Weighted Anderson clusters for a spin-(½, 3/2) Heisenberg strip with two sites, one triangle and one square per cell

Each cell n ∈ ℤ has spins aₙ and bₙ of lengths ½ and 3/2 (ħ = 1), and

H = Σₙ [aₙ·bₙ + bₙ·aₙ₊₂ + aₙ·aₙ₊₁ + bₙ·bₙ₊₂].

Bound the ground-state energy per cell, e, by sharing each coupling among its copies in a finite cluster, equally and then optimally.

Gaps come from the printed, rounded bounds.

If the translates of K add up to H, then e is at least K's lowest level. All bounds are verified and rounded outwards. On the consecutive sites b₁, a₂, b₂, a₃, b₃ (written b₁…b₃), equal shares give

K = (1/2) (a₂·b₂ + a₃·b₃) + b₁·a₃ + a₂·a₃ + b₁·b₃.

The lowest sectors of K begin at −4.712 for total spin ½ (8 multiplets), −4.9765 for 3/2 (13), −3.876 for 5/2 (12) and −2.215 for 7/2 (8). So e ≥ −4.977.

The lowest multiplet has ⟨a₂·b₂⟩ = −1.02 and ⟨a₃·b₃⟩ = 0.65. To first order, moving part of a positive coupling to a copy with a higher mean raises the level. Optimizing and rounding gives

K = a₃·b₃ + b₁·a₃ + a₂·a₃ + b₁·b₃.

The lowest sectors of K begin at −4 for total spin ½, −4.5 for 3/2, −4 for 5/2 and −2.5 for 7/2. So e ≥ −4.5. These shares leave b₂ out altogether.

Matrix-product states of bond dimension χ give e ≤ −2.877 (χ = 2), −3.135 (χ = 4), −3.286 (χ = 8), −3.352 (χ = 16), −3.378 (χ = 32) and −3.388 (χ = 48). For 7 of the 9 clusters tried, picked by their results, the table has the lower bound with equal shares, that level's total spin, and the bound with optimized shares. A gap is the distance to −3.388 as a fraction of |e| ≈ 3.388.

cluster | spins | states | equal shares | total spin | gap | optimized | gap | time
b₁…b₃ | 5 | 256 | −4.977 | 3/2 | 47% | −4.5 | 33% | 0.04 s
a₁…b₃ | 6 | 512 | −5.057 | 2 | 49% | −4.25 | 25% | 0.07 s
b₁…a₄ | 6 | 512 | −5.25 | 1 | 55% | −4.25 | 25% | 0.04 s
b₁…b₄ | 7 | 2048 | −4.583 | ½ | 35% | −4.25001 | 25% | 0.2 s
b₁…a₅ | 8 | 4096 | −4.553 | 0 | 34% | −4.25001 | 25% | 0.4 s
a₁…a₅ | 9 | 8192 | −4.705 | ½ | 39% | −4.218 | 24% | 0.7 s
b₁…b₅ | 9 | 16384 | −4.048 | 3/2 | 19% | −3.668 | 8.3% | 3 s

So −3.668 ≤ e ≤ −3.388. The lower bound comes from the row b₁…b₅, by a separate certificate that is not printed. On b₁…a₄ optimizing gains 1.00. With the rest kept equal, reweighting aₙ·bₙ alone recovers 24% of the unrounded gain; bₙ·aₙ₊₂ alone, 24%; aₙ·aₙ₊₁ alone, under 0.1% (separate gains need not add up).

On b₁…b₅, the rounded shares below, listed from left to right, prove e ≥ −3.670. This cluster's −3.668 in the table above uses the shares before rounding. At the optimum, some state of the lowest level gives all copies of a term one mean. The means are uncertified.

term | copies' means at equal shares | new shares | common mean at the optimum | trial state
aₙ·bₙ | −0.87, 0.41, 0.47, −0.48 | 0, 0.54, 0.12, 0.34 | −0.206 | −0.166
bₙ·aₙ₊₂ | −0.83, −0.58, 0.16 | 0.43, 0.12, 0.45 | −0.156 | −0.163
aₙ·aₙ₊₁ | −0.39, −0.25, −0.57 | 0.18, 0.5, 0.32 | −0.448 | −0.393
bₙ·bₙ₊₂ | −2.89, −3.45, −2.98 | 0.5, 0.02, 0.48 | −2.858 | −2.668

With coupling J on bₙ·bₙ₊₂, the cluster b₁…b₃ has these rounded best shares. The upper bounds use χ ≤ 16.

J | equal-share bound | shares of aₙ·bₙ | e ≥ | e ≤
0.25 | −2.485 | 0, 1 | −1.9375 | −1.760
0.5 | −3.275 | 0, 1 | −2.625 | −2.132
1.5 | −6.773 | 0, 1 | −6.375 | −4.699
2 | −8.607 | 0, 1 | −8.25 | −6.068